Boundary terms in a cluster bound for the Hubbard model on the square lattice at n = 2/5

Spin-½ electrons move on an infinite two-dimensional lattice. The bond vectors, in the lattice basis, are (1,0), (0,1). Each site has four bonds.

  H = −Σ_bonds t T_ij + Σ_sites U d_i,

with T_ij = Σ_σ (c†_iσ c_jσ + h.c.), n_i = n_i↑ + n_i↓ and d_i = n_i↑ n_i↓. Here t = 1 and U = 8. There are n = 2/5 electrons per site, and e is the ground-state energy per site.

Take the cluster 01 02 10 11 12 21, with sites numbered 1 to 6 in that order. Sites are named by position, so 10 is the site at (1,0). Which equalities between the means of equivalent operators raise its lower bound on e most, once the weights of H's own terms are optimized?

Bounds are rounded outwards (lower ones down, upper ones up). Gaps and percentages come from the printed numbers.

Averaging a ground state over the lattice's symmetries keeps its energy and gives equivalent terms equal means. So if a cluster operator h has the same total coefficient, for each type of term, as one cell of H − μ Σ n_i, then e − 0.4μ = ⟨h⟩, which is at least the lowest level λ of h over all sectors of particle number and Sᶻ. Each bound has its own best μ, and a cluster's means refer to a mixture of the lowest states of h with the right density. The cluster has the bonds 12 14 25 34 45 46. Equal weights give
  h = −(1/3)(T_12 + T_14 + T_25 + T_34 + T_45 + T_46) + (4/3)(d_1 + d_2 + d_3 + d_4 + d_5 + d_6) − μ[(1/6)(n_1 + n_2 + n_3 + n_4 + n_5 + n_6)],
and e ≥ −1.4130 at μ ≈ −0.93. The largest sector has 400 states. Some of the means that should agree are (uncertified)
  d_1 0.013, d_2 0.014, d_3 0.003, d_4 0.050;
  T_12 0.777, T_14 0.832, T_34 0.703;
  n_1 0.411, n_2 0.447, n_3 0.254, n_4 0.622.
The optimized weights, at μ = −1.24, round to
  h = −0.4(T_12 + T_25)/2 − 0.86(T_14 + T_45)/2 − 0.74(T_34 + T_46)/2 + 2.4(d_1 + d_5)/2 + 0.68 d_2 + 1.35(d_3 + d_6)/2 + 3.57 d_4 + 0.32(n_1 + n_5)/2 + 0.1 n_2 + 0.07(n_3 + n_6)/2 + 0.75 n_4.
With 0, 1, 2, … electrons the lowest levels are about 0.00, −0.49, −0.809, −0.809, −0.74, −0.42, −0.02, 0.64, 1.48, 2.56, 3.83, 5.97, 10.48. The proved minimum gives e ≥ −0.8089 − 1.24 × 0.4 = −1.3049. A separate certificate, not shown, has less rounded coefficients, and its own minimum over all particle numbers gives −1.3048.

Upper bounds come from trial states. Uncorrelated sites, filled at random so as to minimize just the on-site terms, have energy 0. A Hartree–Fock state in a doubled cell (local spins up to 0.12, hardly any net spin) gives e ≤ −0.8473. Separate strips holding 7/8 of the bonds, in matrix-product states of bond dimension 120, give e ≤ −0.9135. A gap is the distance from a lower bound to −0.9135, relative to the energy 0.9135 gained over the uncorrelated sites.

If operators F and G are equivalent in the lattice, a multiple of F − G may be added to h, and the best one forces ⟨F⟩ = ⟨G⟩. Below, operators are averaged over the permutations generated by (1 5)(3 6). We write S_i for the spin at i, Y_ij = Σ_σ (c†_iσ c_jσ + h.c.)(n_i,−σ − n_j,−σ)², S_ij = ½ c†_i σ c_j + h.c. (σ being the Pauli matrices) and R_kij = c†_k↑ c†_k↓ (c_i↓ c_j↑ + c_j↓ c_i↑) + h.c. For the five types of operator whose means disagree most, among simple ones on up to three orbitals, imposing just the most violated relation gives
  T_36 − T_24, with mean 0.222: e ≥ −1.2864;
  n_4 T_15 − n_1 T_24, with mean 0.097: e ≥ −1.2850;
  n_1 T_36 − n_3 T_56, with mean 0.098: e ≥ −1.2968;
  Y_15 − Y_13, with mean 0.071: e ≥ −1.2945;
  S_1·S_3 − S_1·S_5, with mean 0.048: e ≥ −1.2943.
Each step below makes such trials and keeps the best, reoptimizing all coefficients. An arrow is a translation, and ~ another symmetry.
step | F | G | their sites | ⟨F⟩, ⟨G⟩ before | both after | lower bound | its rise as a share of the starting gap
1 | n_4 T_15 | n_1 T_24 | 11 01 12 ~ 01 02 11 | 0.195, 0.098 | 0.137 | −1.2850 | 5.1%
2 | T_36 | T_13 | 10 21 ~ 01 10 | 0.742, 0.534 | 0.612 | −1.2791 | 1.5%
3 | T_15 | T_24 | 01 12 ~ 02 11 | 0.618, 0.579 | 0.594 | −1.2776 | 0.4%
4 | R_215 | R_413 | 02 01 12 ~ 11 01 10 | 0.086, 0.073 | 0.077 | −1.2764 | 0.3%
5 | S_1·S_25 | S_4·S_12 | 01 02 12 ~ 11 01 02 | −0.102, −0.114 | −0.110 | −1.2755 | 0.2%
6 | R_314 | R_214 | 10 01 11 ~ 02 01 11 | 0.074, 0.058 | 0.069 | −1.2743 | 0.3%
7 | R_346 | R_412 | 10 11 21 ~ 11 01 02 | 0.073, 0.064 | 0.066 | −1.2734 | 0.2%
8 | R_156 | R_315 | 01 12 21 ~ 10 01 12 | 0.053, 0.044 | 0.048 | −1.2731 | 0.1%
9 | n_2 T_34 | n_3 T_12 | 02 10 11 ~ 10 01 02 | 0.225, 0.216 | 0.223 | −1.2729 | 0.1%
10 | S_1·S_56 | S_3·S_56 | 01 12 21 ~ 10 12 21 | −0.068, −0.076 | −0.072 | −1.2727 | 0.1%

Optimizing the weights of H's terms imposes 8 relations and gives −1.3048. Whole families, with P_ij = c†_i↑ c†_i↓ c_j↓ c_j↑ + h.c. and X_ij = Σ_σ (c†_iσ c_jσ + h.c.) n_i,−σ, add to that:
family | more relations | lower bound | share of that gap closed
+ T_ij | 3 | −1.2772 | 7.1%
+ n_k T_ij | 18 | −1.2772 | 7.1%
+ R_kij | 18 | −1.2781 | 6.8%
+ n_k S_i·S_j | 18 | −1.2836 | 5.4%
+ S_k·S_ij | 18 | −1.2865 | 4.7%
+ X_ij | 12 | −1.2870 | 4.5%
+ Y_ij | 5 | −1.2895 | 3.9%
+ S_i·S_j | 5 | −1.2912 | 3.5%
+ d_k T_ij | 18 | −1.2945 | 2.6%
+ P_ij | 5 | −1.2954 | 2.4%
+ n_i n_j | 5 | −1.2980 | 1.7%
+ n_i d_j | 12 | −1.2995 | 1.4%
+ n_k n_i n_j | 6 | −1.3005 | 1.1%
+ the families on up to two orbitals together | 52 | −1.2729 | 8.2%
The first eight families' largest mismatches at the optimized weights are T_36 0.741 against T_24 0.519; n_4 T_15 0.195 against n_1 T_24 0.098; R_346 0.086 against R_412 0.055; n_1 S_5·S_6 0.000 against n_3 S_1·S_5 −0.017; S_1·S_34 −0.093 against S_1·S_45 −0.137; X_15 0.102 against X_13 0.068; Y_15 0.203 against Y_13 0.132; S_1·S_3 −0.036 against S_1·S_5 −0.084.
The families d_i d_j and d_k S_i·S_j, with 23 relations in all, gain next to nothing alone and have no row.

Result: −1.2727 ≤ e ≤ −0.9135, a gap of 39%. The lower bound comes from step 10, by a separate certificate that is not shown. The best mean-field energy found, −0.8473, is too high by 0.0662 to 0.4254.